Contact forces on a line: energy bounds for AAAABC with masses 2 : 4 : 3

Particles on a continuous line, at zero total momentum, have H = Σpᵢ²/2mᵢ − Σgᵢⱼ δ(xᵢ − xⱼ), with ħ = 1, masses m_A = 2, m_B = 4 and m_C = 3, and couplings g_AA = 0, g_AB = 1, g_AC = 3 and g_BC = 3. Like particles are bosons. Bound the bottom E of the spectrum of AAAABC, and test its stability.

Bounds given as decimals are rounded outwards (lower ones down, upper ones up), and decimal values of ε down. Percentages come from the printed numbers.

Pairs. If the kinetic energy is shared out as Σaᵢⱼpᵢⱼ², with pᵢⱼ conjugate to xᵢ − xⱼ, each attractive pair contributes at least −g²/4a. With μ the reduced mass, the naive a = 1/(10μ) drops the pairs' overall motion, and Hall and Post's a = (mᵢ + mⱼ)/(2μΣm) does not. Their optimized version also mixes spectators' momenta into each pᵢⱼ (particles are numbered alphabetically). Percentages are gaps to the best upper bound, relative to its size.
The attractive pairs AB, AC and BC get a = (3/40, 1/12, 7/120) and E ≥ 4 × (−10/3) + 4 × (−27) − 270/7 = −3358/21 (257%), or a = (3/20, 5/36, 49/360) and E ≥ 4 × (−5/3) + 4 × (−81/5) − 810/49 ≥ −88.00 (97%). With p₁₅ = (p₁ − p₅)/2 − (51/206)(p₂ + p₃ + p₄) − (47/206)p₆, p₁₆ = (p₁ − p₆)/2 − (59/190)(p₂ + p₃ + p₄) − (11/38)p₅ and p₅₆ = (p₅ − p₆)/2 − (1/12)(p₁ + p₂ + p₃ + p₄), the shares can be a = (0.099981, 0.29517, 0.20978), rounded down, and E ≥ −51.22 (14%).

Orderings. Cut space into the orderings of the particles, and split each contact's g into shares y and y′ for the two orderings that meet there. In one ordering, give the particles numbers u that step up by y from left to right. Completing the squares |∂ᵢΨ + 2mᵢuᵢΨ|², with Σmu shifted to 0, absorbs those shares and leaves the energy ε = −2[Σmu² − (Σmu)²/Σm], so E ≥ min ε. One choice is y = g/2. Another is Barta's, 2mᵢuᵢ = −∂ᵢ ln ψ for ψ = exp(−Σκᵢⱼ|xᵢ − xⱼ|) with κ = μg, and then ε is ψ's local energy. Mirror images are counted together.
Here κ = 0 (AA), 4/3 (AB), 18/5 (AC) and 36/7 (BC).
ordering | ε for y = g/2 | 2mu from ψ | its ε
AAAABC | −262/15 | −74/15, −74/15, −74/15, −74/15, 4/21, 684/35 | −88.00
AAAACB | −246/5 | −74/15, −74/15, −74/15, −74/15, 324/35, 220/21 | −52.34
AAABAC | −388/15 | −74/15, −74/15, −74/15, −52/21, −34/15, 684/35 | −83.96
AAABCA | −45 | −74/15, −74/15, −74/15, −52/21, 432/35, 74/15 | −50.50
AAACAB | −1012/15 | −74/15, −74/15, −74/15, 72/35, 34/15, 220/21 | −33.97
AAACBA | −913/15 | −74/15, −74/15, −74/15, 72/35, 164/21, 74/15 | −98/3
AABAAC | −116/5 | −74/15, −74/15, −36/7, −34/15, −34/15, 684/35 | −81.70
AABACA | −284/5 | −74/15, −74/15, −36/7, −34/15, 432/35, 74/15 | −48.24
AABCAA | −892/15 | −74/15, −74/15, −36/7, 36/7, 74/15, 74/15 | −32.06
AACAAB | −892/15 | −74/15, −74/15, −36/7, 34/15, 34/15, 220/21 | −32.87
AACABA | −212/3 | −74/15, −74/15, −36/7, 34/15, 164/21, 74/15 | −31.57
ABAAAC | −292/15 | −74/15, −164/21, −34/15, −34/15, −34/15, 684/35 | −81.22
ABAACA | −748/15 | −74/15, −164/21, −34/15, −34/15, 432/35, 74/15 | −47.76
ACAAAB | −628/15 | −74/15, −432/35, 34/15, 34/15, 34/15, 220/21 | −1030/21
BAAAAC | −44/3 | −220/21, −34/15, −34/15, −34/15, −34/15, 684/35 | −82.52
Halving is limited by AACABA, where u = (0, 0, 3/2, 3, 7/2, 4) and E ≥ −2[423/4 − (65/2)²/15] = −212/3 (58%). Barta's choice is limited by AAAABC, and gives E ≥ −88.00 (97%).

Best shares. Maximizing min ε, with y + y′ ≥ g at each contact, is a convex problem, whose solution is rounded here. The last column compares its multipliers with the orderings' probabilities in the best one-term trial state, each rounded so that they add up to 1.
ordering | y | ε | probability
AAAABC | 0, 0, 0, 1.04, 2.2 | −45.96 | 0.048 / 0.034
AAAACB | 0, 0, 0, 1.97, 0.8 | −46.19 | 0.051 / 0.050
AAABAC | 0, 0, 0.76, −0.04, 2.64 | −46.17 | 0.053 / 0.037
AAABCA | 0, 0, 0.87, 1.85, 0.36 | −46.15 | 0.101 / 0.099
AAACAB | 0, 0, 1.36, 1.03, 0.53 | −45.91 | 0.056 / 0.064
AAACBA | 0, 0, 1.44, 1.15, 0.47 | −45.88 | 0.103 / 0.120
AABAAC | 0, 0.51, 0.24, 0, 2.68 | −45.84 | 0.050 / 0.034
AABACA | 0, 0.59, 0.13, 2.09, 0.32 | −45.84 | 0.095 / 0.093
AABCAA | 0, 0.68, 1.5, 0.91, 0 | −46.28 | 0.124 / 0.143
AACAAB | 0, 0.78, 1.64, 0, 0.6 | −46.03 | 0.051 / 0.060
AACABA | 0, 0.85, 1.56, 0.32, 0.4 | −46.02 | 0.097 / 0.113
ABAAAC | 0.3, 0.49, 0, 0, 2.73 | −46.26 | 0.038 / 0.027
ABAACA | 0.35, 0.41, 0, 2.15, 0.27 | −46.01 | 0.074 / 0.073
ACAAAB | 0.22, 2.22, 0, 0, 0.65 | −46.11 | 0.039 / 0.039
BAAAAC | 0.7, 0, 0, 0, 2.78 | −46.20 | 0.020 / 0.014
So E ≥ −46.28, and with six decimals in y, E ≥ −46.05 (2.9%, 0.1 s).

Upper bounds. The state exp(−Σ c × gap between neighbours) is continuous if each rate c depends only on the two groups that the gap separates, and an ordering then has weight Π1/c, as does its mirror image.
Barta's ψ has c = 74/15 (A|AAABC), 220/21 (B|AAAAC), 684/35 (C|AAAAB), 148/15 (AA|AABC), 446/35 (AB|AAAC), 1814/105 (AC|AAAB), 296/15 (BC|AAAA), 74/5 (AAA|ABC) and 1576/105 (AAB|AAC), and the weighted mean of its unrounded ε gives E ≤ −43.27. Rates (5.9, 11, 16, 11, 14, 17, 18, 15, 16) give −44.46, and a sum of six such terms gives −44.74 (11 s).

Result. The same method bounds the fragments, whose energies are the break-up thresholds. For the whole cluster, −46.05 ≤ E ≤ −44.74. The thresholds obey E(AAABC) ≥ −35.98, E(AABC) + E(AA) ≥ −26.18, E(AAAAC) ≥ −23.85 and E(AAAC) + E(AB) ≥ −18.12, and the rest are no lower than the last, so AAAABC is stable by at least 8.7.